Ground-state positivity for a cluster–Ising model on a triangle

Each site has a spin ½ with Pauli matrices X, Y, Z, and a string is a product of these. Without a trial state, bound ⟨O⟩ from below in every ground state, for
  (a) H = −3X₁Z₂Z₃ − 3Z₁X₂Z₃ − 3Z₁Z₂X₃ − 2X₁X₂ − 2X₁X₃ − 2X₂X₃
    O = X₂X₃
  (b) H = −2X₁Z₂Z₃ − Z₁X₂Z₃ − Z₁Z₂X₃ − X₁X₂ − X₁X₃ − 2X₂X₃
    O = X₂X₃
  (c) H = −3X₁Z₂Z₃ − 3Z₁X₂Z₃ − 3Z₁Z₂X₃ − Z₁Z₂ − Z₁Z₃ − Z₂Z₃
    O = Z₂Z₃

Lower bounds are rounded down. Percentages come from the rounded numbers as printed.

(a) No operator A can lower a ground state's energy E₀, so ⟨A†[H, A]⟩ = ⟨A†(H − E₀)A⟩ ≥ 0. Write Re for the Hermitian part. Squares have nonnegative means in any state. A commutator with H has mean 0 in any eigenstate. Take
  A₁ = 3Z₁X₂Z₃ − iZ₁Y₃ − iY₁Z₃
    [H, A₁] = −6Z₁Z₂ + 6X₂X₃ + 6X₁X₂ − 6Z₂Z₃ + 12iY₁Z₃ + 8Y₁X₂Y₃ − 8Z₁X₂Z₃ + 12iZ₁Y₃
    Re(A₁†[H, A₁]) = −48 + 6X₁Z₂Z₃ + 12Z₁X₂Z₃ + 6Z₁Z₂X₃ + 52X₁X₂ − 48X₁X₃ + 52X₂X₃ − 12Y₁X₂Y₃
  A₂ = 6Z₁Z₂X₃ − 2iZ₁Y₂ − Y₂Y₃ − iY₁Z₂
    [H, A₂] = −6Z₁Z₃ − 12Z₂Z₃ − 12Z₁Z₂X₃ + 4iX₁Y₂Z₃ + 12X₂X₃ + 6X₁X₃ + 12Y₁Y₂X₃ + 24iY₁Z₂ + 4iX₁Z₂Y₃ + 24iZ₁Y₂
    Re(A₂†[H, A₂]) = −144 + 6X₁Z₂Z₃ + 40Z₁X₂Z₃ + 56Y₁X₂Y₃ + 30Z₁Z₂X₃ − 140X₁X₂ + 184X₁X₃ + 168X₂X₃ + 12Z₂Z₃ − 24Y₁Y₂X₃
  A₃ = 7 − 7Z₁X₂Z₃ − 3X₁X₂
    A₃² = 107 − 98Z₁X₂Z₃ − 42X₁X₂
  i[H, Z₁Y₃]/2 = −3X₂X₃ + 3Z₂Z₃ − 2Y₁X₂Y₃ + 2Z₁X₂Z₃, whose mean is 0
  i[H, Z₁Y₂]/2 = 3Z₂Z₃ − 3X₂X₃ − 2Y₁Y₂X₃ + 2Z₁Z₂X₃, whose mean is 0
Let W = 7Re(A₁†[H, A₁]) + 2Re(A₂†[H, A₂]) + 2A₃² + 16(i[H, Z₁Y₃]/2) − 24(i[H, Z₁Y₂]/2), and compare it with O term by term:
operator | coefficient in W | in 724·O
X₂X₃ | 7·52 + 2·168 + 16·(−3) − 24·(−3) = 724 | 724
X₁Z₂Z₃ | 7·6 + 2·6 = 54 | 0
Z₁X₂Z₃ | 7·12 + 2·40 + 2·(−98) + 16·2 = 0 | 0
Z₁Z₂X₃ | 7·6 + 2·30 − 24·2 = 54 | 0
X₁X₂ | 7·52 + 2·(−140) + 2·(−42) = 0 | 0
X₁X₃ | 7·(−48) + 2·184 = 32 | 0
Y₁X₂Y₃ | 7·(−12) + 2·56 + 16·(−2) = −4 | 0
Z₂Z₃ | 2·12 + 16·3 − 24·3 = 0 | 0
Y₁Y₂X₃ | 2·(−24) − 24·(−2) = 0 | 0
1 | 7·(−48) + 2·(−144) + 2·107 = −410 | 0
So 724·O = W + 410 − 54X₁Z₂Z₃ − 54Z₁Z₂X₃ − 32X₁X₃ + 4Y₁X₂Y₃. As ⟨W⟩ ≥ 0 and no string's mean exceeds 1 in size, ⟨O⟩ ≥ (410 − 54 − 54 − 32 − 4)/724 = 133/362 ≥ 0.3674.

Numerically (uncertified) the mean is 0.459, of which the bound proves 80%.

(b) Take
  A₁ = 8Z₁X₂Z₃ − 4iZ₁Y₃ − iY₁Z₃
    [H, A₁] = −4Z₁Z₂ + 8X₂X₃ + 2X₁X₂ − 8Z₂Z₃ + 16iY₁Z₃ + 12Y₁X₂Y₃ − 18Z₁X₂Z₃ + 32iZ₁Y₃
    Re(A₁†[H, A₁]) = −288 + 4X₁Z₂Z₃ + 34Z₁X₂Z₃ + 32Z₁Z₂X₃ + 194X₁X₂ − 192X₁X₃ + 340X₂X₃ − 16Y₁X₂Y₃
  A₂ = 8Z₁Z₂X₃ − 4iZ₁Y₂ − iY₁Z₂
    [H, A₂] = −4Z₁Z₃ − 8Z₂Z₃ + 8X₂X₃ + 2X₁X₃ + 12Y₁Y₂X₃ + 16iY₁Z₂ + 32iZ₁Y₂ − 18Z₁Z₂X₃
    Re(A₂†[H, A₂]) = −288 + 4X₁Z₂Z₃ + 32Z₁X₂Z₃ + 34Z₁Z₂X₃ − 192X₁X₂ + 194X₁X₃ + 340X₂X₃ − 16Y₁Y₂X₃
  i[H, Z₁Y₃]/2 = −X₂X₃ + Z₂Z₃ − Y₁X₂Y₃ + 2Z₁X₂Z₃, whose mean is 0
  i[H, Z₁Y₂]/2 = Z₂Z₃ − X₂X₃ − Y₁Y₂X₃ + 2Z₁Z₂X₃, whose mean is 0
Let W = Re(A₁†[H, A₁]) + Re(A₂†[H, A₂]) − 24(i[H, Z₁Y₃]/2) − 16(i[H, Z₁Y₂]/2):
operator | in W | in 720·O
X₂X₃ | 340 + 340 − 24·(−1) − 16·(−1) = 720 | 720
X₁Z₂Z₃ | 4 + 4 = 8 | 0
Z₁X₂Z₃ | 34 + 32 − 24·2 = 18 | 0
Z₁Z₂X₃ | 32 + 34 − 16·2 = 34 | 0
X₁X₂ | 194 − 192 = 2 | 0
X₁X₃ | −192 + 194 = 2 | 0
Y₁X₂Y₃ | −16 − 24·(−1) = 8 | 0
Y₁Y₂X₃ | −16 − 16·(−1) = 0 | 0
Z₂Z₃ | −24 − 16 = −40 | 0
1 | −288 − 288 = −576 | 0
So 720·O = W + 576 − 8X₁Z₂Z₃ − 18Z₁X₂Z₃ − 34Z₁Z₂X₃ − 2X₁X₂ − 2X₁X₃ − 8Y₁X₂Y₃ + 40Z₂Z₃. Thus ⟨O⟩ ≥ (576 − 8 − 18 − 34 − 2 − 2 − 8 − 40)/720 = 29/45 ≥ 0.6444.

Numerically the mean is 0.789, of which the bound proves 82%.

(c) Take
  A₁ = 7Z₁X₂Z₃ + 2iZ₁Y₂ − Y₂Y₃ + iY₂Z₃
    [H, A₁] = −6X₁X₂ + 12Z₂Z₃ + 6Z₁Z₂ − 12X₂X₃ − 2iZ₁X₂Y₃ − 14iY₂Z₃ − 6X₂ − 2iZ₁Y₂X₃ − 14iZ₁Y₂ − 6Z₁X₂Z₃
    Re(A₁†[H, A₁]) = −84 + 6X₁Z₂Z₃ + 30Z₁X₂Z₃ + 32Z₁Z₂X₃ − 32X₃ + 118Z₁Z₂ − 82Z₁Z₃ + 104Z₂Z₃ + 12X₂X₃ + 24X₂
  A₂ = 13Z₁Z₂X₃ + 3iZ₁Y₃ + 2iZ₂Y₃
    [H, A₂] = −12X₁X₃ − 18X₂X₃ + 18Z₂Z₃ + 12Z₁Z₃ − 10X₃ − 26iZ₂Y₃ − 26iZ₁Y₃ − 10Z₁Z₂X₃
    Re(A₂†[H, A₂]) = −260 + 24X₁Z₂Z₃ + 54Z₁X₂Z₃ + 78Z₁Z₂X₃ − 260Z₁Z₂ + 388Z₁Z₃ + 388Z₂Z₃ + 72X₃
  A₃ = 7 + 4Z₂Z₃ − 7Z₁Z₂X₃ − 5Z₁Z₃ − 4iZ₁Y₂
    A₃†A₃ = 155 + 56Z₂Z₃ − 98Z₁Z₂X₃ − 70Z₁Z₃ − 40Z₁Z₂ − 32Z₁X₂Z₃ + 56X₂X₃
  i[H, Z₁Y₂]/2 = 3Z₂Z₃ − 3X₂X₃ − X₂ − Z₁X₂Z₃, whose mean is 0
  i[H, Z₁Y₃]/2 = −3X₂X₃ + 3Z₂Z₃ − X₃ − Z₁Z₂X₃, whose mean is 0
Let W = 3Re(A₁†[H, A₁]) + Re(A₂†[H, A₂]) + 2A₃†A₃ + 74(i[H, Z₁Y₂]/2) − 24(i[H, Z₁Y₃]/2):
operator | in W | in 962·O
Z₂Z₃ | 3·104 + 388 + 2·56 + 74·3 − 24·3 = 962 | 962
X₁Z₂Z₃ | 3·6 + 24 = 42 | 0
Z₁X₂Z₃ | 3·30 + 54 + 2·(−32) + 74·(−1) = 6 | 0
Z₁Z₂X₃ | 3·32 + 78 + 2·(−98) − 24·(−1) = 2 | 0
X₃ | 3·(−32) + 72 − 24·(−1) = 0 | 0
Z₁Z₂ | 3·118 − 260 + 2·(−40) = 14 | 0
Z₁Z₃ | 3·(−82) + 388 + 2·(−70) = 2 | 0
X₂X₃ | 3·12 + 2·56 + 74·(−3) − 24·(−3) = −2 | 0
X₂ | 3·24 + 74·(−1) = −2 | 0
1 | 3·(−84) − 260 + 2·155 = −202 | 0
So 962·O = W + 202 − 42X₁Z₂Z₃ − 6Z₁X₂Z₃ − 2Z₁Z₂X₃ − 14Z₁Z₂ − 2Z₁Z₃ + 2X₂X₃ + 2X₂. Thus ⟨O⟩ ≥ (202 − 42 − 6 − 2 − 14 − 2 − 2 − 2)/962 = 66/481 ≥ 0.1372.

Numerically the mean is 0.207, of which the bound proves 66%.